Quenched free energy of a disordered three-state Potts ladder

Each site of an infinite two-leg ladder has one of three colours. A step adds a rung, with weight u if its colours agree or v if not, times x for each leg along which the colour repeats. Steps are independently of type A with u = 2 or B with u = 1, equally likely, and x = 2 and v = 1 throughout. Bound γ = lim ⟨ln Z⟩/N = −βf per step.

Bounds are rounded outwards (lower ones down, upper ones up), as are the least and greatest ratios below. Gaps come from the printed numbers.

The state is the last rung, alike or unlike. From the old state (row) to the new (column), the transfer matrices are A = [12 10; 10 11] and B = [6 10; 5 11].

By Jensen, averaging Z itself bounds γ from above: (1/2)A + (1/2)B = [18 20; 15 22]/2 has the characteristic polynomial λ² − 20λ + 24 and top eigenvalue 10 + 2√19 ≈ 18.7178, so γ ≤ 2.9295. Multiplying each type's matrix by some c > 0 only adds ⟨ln c⟩ to γ, but can improve this annealed bound (Morita). Annealing shifts the types' frequencies to 0.574 and 0.426, and c = (3, 4) counters that. It gives [60 70; 50 77]/2, with eigenvalue (137 + √14289)/4 ≈ 64.1342, and subtracting (1/2) ln 3 + (1/2) ln 4 leaves γ ≤ 2.9186. Such weights on runs of 2, 3 and 4 steps give 2.9185131, 2.9185131 and 2.9185131. From below, ln Z is convex in the entries' logarithms, so each entry may be replaced by its geometric mean: [8.4853 10; 7.0711 11] has eigenvalue 18.2451, and γ ≥ 2.9038.

End the product of matrices with the column e = (1, 1), which doesn't change γ. A step M after the k steps W multiplies Z by a weighted mean of the ratios of WMe's components to We's, whatever came earlier. So the mean logarithms of the least and greatest ratio bound γ.
k = 0: Ae = (22, 21): 21 to 22; Be = (16, 16): 16. So (1/2) ln 21 + (1/2) ln 16 ≤ γ ≤ (1/2) ln 22 + (1/2) ln 16, or 2.908 ≤ γ ≤ 2.932.
k = 1: AAe = (474, 451): 451/21 to 237/11; ABe = (352, 336): 16; BAe = (342, 341): 341/16 to 171/8; BBe = (256, 256): 16. So (1/4) ln(451/21) + (1/2) ln 16 + (1/4) ln(341/16) ≤ γ ≤ (1/4) ln(237/11) + (1/2) ln 16 + (1/4) ln(171/8), or 2.9178 ≤ γ ≤ 2.9194.
k = 2: AAAe = (10198, 9701): 21.509 to 21.515; AABe = (7584, 7216): 16; ABAe = (7514, 7171): 21.342 to 21.347; ABBe = (5632, 5376): 16; BAAe = (7354, 7331): 21.498 to 21.503; BABe = (5472, 5456): 16; BBAe = (5462, 5461): 21.332 to 21.336; BBBe = (4096, 4096): 16. The unrounded ratios give 2.91846 ≤ γ ≤ 2.91858.
k = 3: AAAAe = (219386, 208691): 21.512 to 21.513; AAABe = (163168, 155216): 16; AABAe = (161878, 154021): 21.344 to 21.345; AABBe = (121344, 115456): 16; ABAAe = (161558, 154181): 21.500 to 21.501; ABABe = (120224, 114736): 16; ABBAe = (120154, 114691): 21.333 to 21.335; ABBBe = (90112, 86016): 16; BAAAe = (158198, 157701): 21.511 to 21.512; BAABe = (117664, 117296): 16; BABAe = (116794, 116451): 21.343 to 21.344; BABBe = (87552, 87296): 16; BBAAe = (117434, 117411): 21.499 to 21.501; BBABe = (87392, 87376): 16; BBBAe = (87382, 87381): 21.333 to 21.334; BBBBe = (65536, 65536): 16. The unrounded ratios give 2.9185101 ≤ γ ≤ 2.9185169.

Gaps are relative to the plain annealed bound's excess over the last row's midpoint, 0.0110.
k | sequences | γ ≥ | γ ≤ | gap | time
3 | 16 | 2.9185101 | 2.9185169 | 0.062% | <0.01 s
4 | 32 | 2.91851281 | 2.91851326 | 0.0041% | <0.01 s
5 | 64 | 2.918512989 | 2.918513019 | 0.00027% | <0.01 s

The periodic chain AB = [122 230; 115 221] grows at 2.9167 per step, below γ. Long pure stretches, with eigenvalues (23 + √401)/2 and 16, give 2.9206, above γ.